The first electron miniband of a CdZnSe/ZnSe superlattice with two layers in 5.2 nm

At zero in-plane momentum, an electron's envelope u(z) has H = −(d/dz) p (d/dz) + V, with p = (38.1/m) meV nm² for a relative mass m. These model layers repeat without end:

layer | material | d (nm) | V (meV) | m
1 | ZnSe | 1.2 | 250 | 0.16
2 | Cd0.3Zn0.7Se | 4 | 0 | 0.14

Enclose miniband 1 for all Bloch vectors, in meV.

All bounds are rounded outwards (lower ones down, upper ones up). Widths, gaps and percentages come from the printed bounds.

A free (Neumann) cut lets u jump, so it can only lower the levels. A hard (Dirichlet) one forces u = 0, and can only raise them. Neither leaves any dependence on the Bloch vector. Cutting all two interfaces leaves boxes with levels V + p(jπ/d)², from j = 0 if free and j = 1 if hard. Here p ≈ 238.1, 272.14 and pπ²/d² ≈ 1632, 167.9. Rounded outwards, the free levels start 0, 167 and the hard ones 168, 672.

Each level is certified by a count. A layer's solution with end values u and w gives ⟨H − E⟩ = a(u² + w²) − 2buw, where q = √(|E − V|/p), a = pq cot qd and b = pq/sin qd (hyperbolic if E < V). Adding these forms gives an exact Schur complement, a cyclic matrix in which neighbouring interfaces couple by −b (the last by +b if u is antiperiodic). So the levels below E number Σ ⌊qd/π⌋, over layers with E > V, plus that matrix's negative pivots (Wittrick–Williams).

By Floquet theory the bottom of miniband 1 is the first periodic level. At E = 43.6, with p and q unrounded in the later columns:

layer | E − V | q | qd | a | b
1 | −206.4 | 0.9310 | 1.117 | 274.854 | 162.467
2 | 43.6 | 0.4003 | 1.601 | −3.296 | 108.978

From the interface before layer 1, the diagonal is 271.558, 271.558 and the corner entry −271.445. These rounded entries have pivots 272, 0.23, of the same signs as the exact ones, so the count is 0 + 0 = 0 and the bottom is above 43.6.

The top of miniband 1 is the first antiperiodic level. At E = 98.7:

layer | E − V | q | qd | a | b
1 | −151.3 | 0.7971 | 0.957 | 255.56 | 171.12
2 | 98.7 | 0.6022 | 2.409 | −182.15 | 245.03

From the interface before layer 1, the diagonal is 73.41, 73.41 and the corner entry 73.91. These rounded entries have pivots 73.4, −1.0, of the same signs as the exact ones, so the count is 0 + 1 = 1 and the top is below 98.7.

Bisecting on the same count gives the levels for each choice of cut:

cut at | bottom ≥ | top ≤ | excess over the last row's width | time
every interface | 0 | 168 | 205% | –
middle of layer 1 only | 43.62 | 98.66 | none to these digits | 31 ms on average
middle of layer 2 only | 43 | 198 | 182% | –
no cut | 43.62 | 98.66 | – | 26 ms

With no cut, the bottom is also at most 43.63 and the top at least 98.65, so the width lies in [55.02, 55.04]. Miniband 2 starts in [197.30, 197.31], so the gap above lies in [98.64, 98.66].